IMS localization for a quartic double well

(a) A particle on the line has H = −d²/dx² + V with V = x⁴/2 − x³/16 − 4x² (ħ²/2m = 1). E₀ is its lowest energy. Bound E₀ from below by treating each well separately.
(b) As in (a), with V = x⁴/2 − x³/8 − 4x².

Bounds are rounded outwards (lower ones down, upper ones up), and the cost α′² is rounded up. Gaps and percentages come from the rounded numbers as printed.

(a) Let J₊ = sin α and J₋ = cos α, where α rises linearly from 0 to π/2 across |x| < L. Then H = ΣJ(H − α′²)J. On each piece, −d²/dx² ≥ W′ − W² can use its own W; put U = V + W′ − W². With L = 1, the cost inside is α′² = π²/16 < 5/8.

Right piece. W = 7x²/10 − x/2 − 17/10 gives U = x⁴/100 + 51x³/80 − 187x²/100 − 3x/10 − 339/100. For x = 1 + t with t ≥ 0, U = t⁴/100 + 271t³/400 + 41t²/400 − 167t/80 − 393/80, and
  U + 311/50 = (t − 1)²(t²/100 + 279t/400 + 117/200) + (361/400)(t − 17/19)² ≥ 0
For |x| ≤ 1,
  U + 447/80 = (x + 1)[(1 − x)[(1 − x)(x/100 + 259/400) + 97/80] + 27/80] ≥ 0
The piece's bound is min(−311/50, −447/80 − 5/8) = −311/50.

Left piece. W = −2x²/3 − x/3 + 4/3 gives U = x⁴/18 − 73x³/144 − 7x²/3 − 4x/9 − 19/9. For x = −1 − t with t ≥ 0, U = t⁴/18 + 35t³/48 − 23t²/48 − 119t/48 − 55/16, and
  U + 35/6 = (t − 5/4)²(t²/18 + 13t/15 + 23/15) + t³/720 + 97t²/1440 ≥ 0
For |x| ≤ 1,
  U + 43/8 = x⁴/18 − 73x³/144 − 7x²/3 − 4x/9 + 235/72 = (1 − x)[(x + 1)[(x + 1)(9/16 − x/18) + 247/144] + 137/144] + 5/144 ≥ 0
The piece's bound is min(−35/6, −43/8 − 5/8) = −6. Hence E₀ ≥ −311/50 = −6.22.

Upper bound. The mean energy of any trial state is at least E₀. Take ψ = φ = e^(−5(x − 19/10)²/4), so that ψ′/φ = 19/4 − 5x/2. Averaging over the normalized φ², x is Gaussian with mean 19/10 and variance 1/5, so ⟨x⟩ = 19/10, ⟨x²⟩ = 381/100, ⟨x³⟩ = 7999/1000 and ⟨x⁴⟩ = 174841/10000. Then
  kinetic = ⟨25x²/4 − 95x/4 + 361/16⟩ = 381/16 − 361/8 + 361/16 = 5/4
  potential = ⟨x⁴/2 − x³/16 − 4x²⟩ = 174841/20000 − 7999/16000 − 381/25 = −559831/80000
and E₀ ≤ 5/4 − 559831/80000 < −5.747.

So −6.220 ≤ E₀ ≤ −5.747, a gap of 17% of the zero-point energy (2.73). Numerically (uncertified) E₀ ≈ −5.7916. On the same scale the lower bound misses it by 16%, and the upper by 1.6%. One quadratic W for the whole line would reach about −7.955 (uncertified).

(b) With L = 1, the cost inside is α′² = π²/16 < 5/8.

Right piece. W = 7x²/10 − 2x/5 − 2 gives U = x⁴/100 + 87x³/200 − 34x²/25 − x/5 − 22/5. For x = 1 + t with t ≥ 0, U = t⁴/100 + 19t³/40 + t²/200 − 63t/40 − 1103/200, and
  U + 53/8 = (t − 1)²(t²/100 + 99t/200 + 177/200) + (1/10)(t − 3/2)² ≥ 0
For |x| ≤ 1,
  U + 6 = x⁴/100 + 87x³/200 − 34x²/25 − x/5 + 8/5 = (x + 1)(1 − x)[(1 − x)(x/100 + 89/200) + 181/200] + (47x/200 + 1/4) ≥ 0
The piece's bound is min(−53/8, −6 − 5/8) = −53/8.

Left piece. W = −x²/2 − x/4 + 1 gives U = x⁴/4 − 3x³/8 − 49x²/16 − x/2 − 5/4. For x = −1 − t with t ≥ 0, U = t⁴/4 + 11t³/8 − 7t²/16 − 7t/2 − 51/16, and
  U + 23/4 = t⁴/4 + 11t³/8 − 7t²/16 − 7t/2 + 41/16 = (t − 1)²(t²/4 + 13t/8 + 41/16) + t³/4 ≥ 0
For |x| ≤ 1,
  U + 5 = x⁴/4 − 3x³/8 − 49x²/16 − x/2 + 15/4 = (1/4)x²(x − 3/4)² + (1 − x)(205x/64 + 237/64) + 3/64 ≥ 0
The piece's bound is min(−23/4, −5 − 5/8) = −23/4. Hence E₀ ≥ −53/8 > −6.63.

Upper bound. Take ψ = φ = e^(−4(x − 2)²/3), so that ψ′/φ = 16/3 − 8x/3. Averaging over the normalized φ², x is Gaussian with mean 2 and variance 3/16, so ⟨x⟩ = 2, ⟨x²⟩ = 67/16, ⟨x³⟩ = 73/8 and ⟨x⁴⟩ = 5275/256. Then
  kinetic = ⟨64x²/9 − 256x/9 + 256/9⟩ = 268/9 − 512/9 + 256/9 = 4/3
  potential = ⟨x⁴/2 − x³/8 − 4x²⟩ = 5275/512 − 73/64 − 67/4 = −3885/512
and E₀ ≤ 4/3 − 3885/512 = −9607/1536 < −6.25.

So −6.63 ≤ E₀ ≤ −6.25, a gap of 14% of the zero-point energy (2.77). Numerically (uncertified) E₀ ≈ −6.307. On the same scale the lower bound misses it by 12%, and the upper by 2.1%. One quadratic W for the whole line would reach about −8.01 (uncertified).